Deep tunnelling of CCl₃ in 1,1,1,2-tetrachloro-2,2-difluoroethane

The CCl₃ group of 1,1,1,2-tetrachloro-2,2-difluoroethane (SMILES FC(F)(Cl)C(Cl)(Cl)Cl) turns about its C–C bond. In cm⁻¹, on 2π-periodic functions,

H = −0.175 d²/dφ² + V, V = 3853(1 − cos 3φ)/2 + 122(1 − cos 6φ)/2.

V was fitted to MP2/def2-TZVP energies along a relaxed scan, and F = 0.175 comes from the reduced moment of inertia; the rounded numbers define H.

The ground state, of energy E₀, has period 2π/3. The lowest level whose state gains a phase exp(2πi/3) over that angle lies higher by δ. Bound δ without subtracting two energies. All claims are about this model, not about experiment.

Bounds on E₀, δ and the integrals M and R are rounded outwards (lower ones down, upper ones up), but the tabulated q± and ψ± to the nearest. Ratios, percentages and bounds on δ come from the printed numbers.

Put θ = 3φ, let ψ be the ground state, and write M = ∫ψ² dθ and R = ∫ψ⁻² dθ over one period. Write the other state as fψ, with f(θ + 2π) = exp(2πi/3)f(θ). Then δ = min 1.575∫ψ²|f′|²/∫ψ²|f|². Over any period f changes by √3|f|, so by Cauchy–Schwarz 3|f|² ≤ R∫ψ²|f′|², and δ ≥ 4.725/(MR). Since 4·122 < 3853, V rises all the way from θ = 0 to π, and ψ falls. Now try f = 1 + (exp(2πi/3) − 1)t, with t(θ) = R⁻¹∫₀^θ ψ⁻². It has |f|² = 1 − 3t(1 − t), and ψ²t ≤ θ/R up to π, so ∫ψ²|f|² ≥ M − 3π²/R and δ ≤ 4.725/(MR − 3π²).

A rough E₀ is enough. With c = cos θ, exp(26.1c) has local energy 975.5942 − 1885.392c + 950.9058c² ≥ 41.03, which is Barta's lower bound. The state cos^104(θ/2) has ⟨c⟩ = 104/105 and energy 1.575·104²/828 + 3853/210 + 122·209/(105·106) ≈ 20.574 + 18.348 + 2.291. So 41.03 ≤ E₀ ≤ 41.22.

Start at the barrier top with ψ = 1, ψ′ = 0, and follow ψ″ = qψ, q = (V − E₀)/1.575, into the well. By Sturm's comparison a larger q makes ψ larger. On 8 steps of 22.5°, use q₊ = (max V − 41.03)/1.575 or q₋ = (min V − 41.22)/1.575, with values of ψ± at each step's end:

θ | V | q₋ | q₊ | ψ₋ | ψ₊
180° to 157.5° | 3853.0 to 3724.2 | 2338 | 2420 | 8.83×10⁷ | 1.23×10⁸
157.5° to 135° | 3724.2 to 3349.7 | 2101 | 2339 | 5.95×10¹⁵ | 2.19×10¹⁶
135° to 112.5° | 3349.7 to 2767.9 | 1731 | 2101 | 7.80×10²² | 1.48×10²⁴
112.5° to 90° | 2767.9 to 2048.5 | 1274 | 1731 | 1.04×10²⁹ | 1.94×10³¹
90° to 67.5° | 2048.5 to 1293.4 | 795.0 | 1275 | 7.55×10³³ | 2.57×10³⁷
67.5° to 45° | 1293.4 to 625.3 | 370.8 | 795.2 | 1.79×10³⁷ | 1.88×10⁴²
45° to 22.5° | 625.3 to 164.5 | 78.28 | 370.9 | 9.18×10³⁸ | 4.46×10⁴⁵
22.5° to 0° | 164.5 to 0.0 | −26.17 | 78.40 | held | 2.29×10⁴⁷

The first entries are cosh(48.36π/8) and cosh(49.20π/8). ψ₋ is held constant from the step on which it would turn down, since the true ψ keeps rising. Integrating exactly, M ≤ 2∫ψ₊² ≤ 5.89×10⁹³ and R ≤ 2∫ψ₋⁻² ≤ 0.04136, which already proves δ ≥ 1.93×10⁻⁹² cm⁻¹. The table refines the steps, and its starred rows use 41.2115 ≤ E₀ ≤ 41.2116, from 43 plane waves and a Schur complement.

steps | M | R | δ | upper/lower | time
8 | [7.56×10⁷⁷, 5.89×10⁹³] | [0.04065, 0.04136] | [1.93×10⁻⁹², 1.54×10⁻⁷⁶] | 8.0×10¹⁵ | 2 ms
20 | [1.17×10⁸³, 2.59×10⁸⁹] | [0.04065, 0.04077] | [4.47×10⁻⁸⁸, 9.94×10⁻⁸²] | 2200000 | 2 ms
100 | [4.50×10⁸⁵, 8.41×10⁸⁶] | [0.0406535, 0.0406594] | [1.38×10⁻⁸⁵, 2.59×10⁻⁸⁴] | 19 | 8 ms
500 | [1.44×10⁸⁶, 2.63×10⁸⁶] | [0.0406539, 0.0406556] | [4.41×10⁻⁸⁵, 8.08×10⁻⁸⁵] | 1.83 | 30 ms
2500 | [1.82×10⁸⁶, 2.09×10⁸⁶] | [0.0406541, 0.0406553] | [5.56×10⁻⁸⁵, 6.39×10⁻⁸⁵] | 1.15 | 200 ms
2500* | [1.82×10⁸⁶, 2.06×10⁸⁶] | [0.04065511, 0.04065524] | [5.64×10⁻⁸⁵, 6.39×10⁻⁸⁵] | 1.13 | 200 ms
20000* | [1.922×10⁸⁶, 1.951×10⁸⁶] | [0.040655162, 0.040655178] | [5.957×10⁻⁸⁵, 6.047×10⁻⁸⁵] | 1.015 | 1.4 s

At 2500 steps the rough E₀ accounts for 13% of ln(upper/lower). In the end E₀ is known to 0.0001 cm⁻¹ and δ to 9.0×10⁻⁸⁷, or 1.5% of itself; subtraction would need both levels to 89 digits (uncertified, it gives 6.0017×10⁻⁸⁵). Half a tunnelling period of the CCl₃ group in 1,1,1,2-tetrachloro-2,2-difluoroethane is about 2.8×10⁷³ s. Mathieu's deep-well formula 9.45·√(2/π)·s^(3/4)·exp(−4√s), with s = 3853/1.575 ≈ 2446.35 and the term 122(1 − cos 6φ)/2 ignored, gives 3.14×10⁻⁸³, or 52.7 times the lower bound.

Gaps and ratios use the printed bounds unless stated. Intermediate decimals and uncertified values are each rounded from full precision. The final bounds are the row with 20000 steps, and the worked staircase is the first row.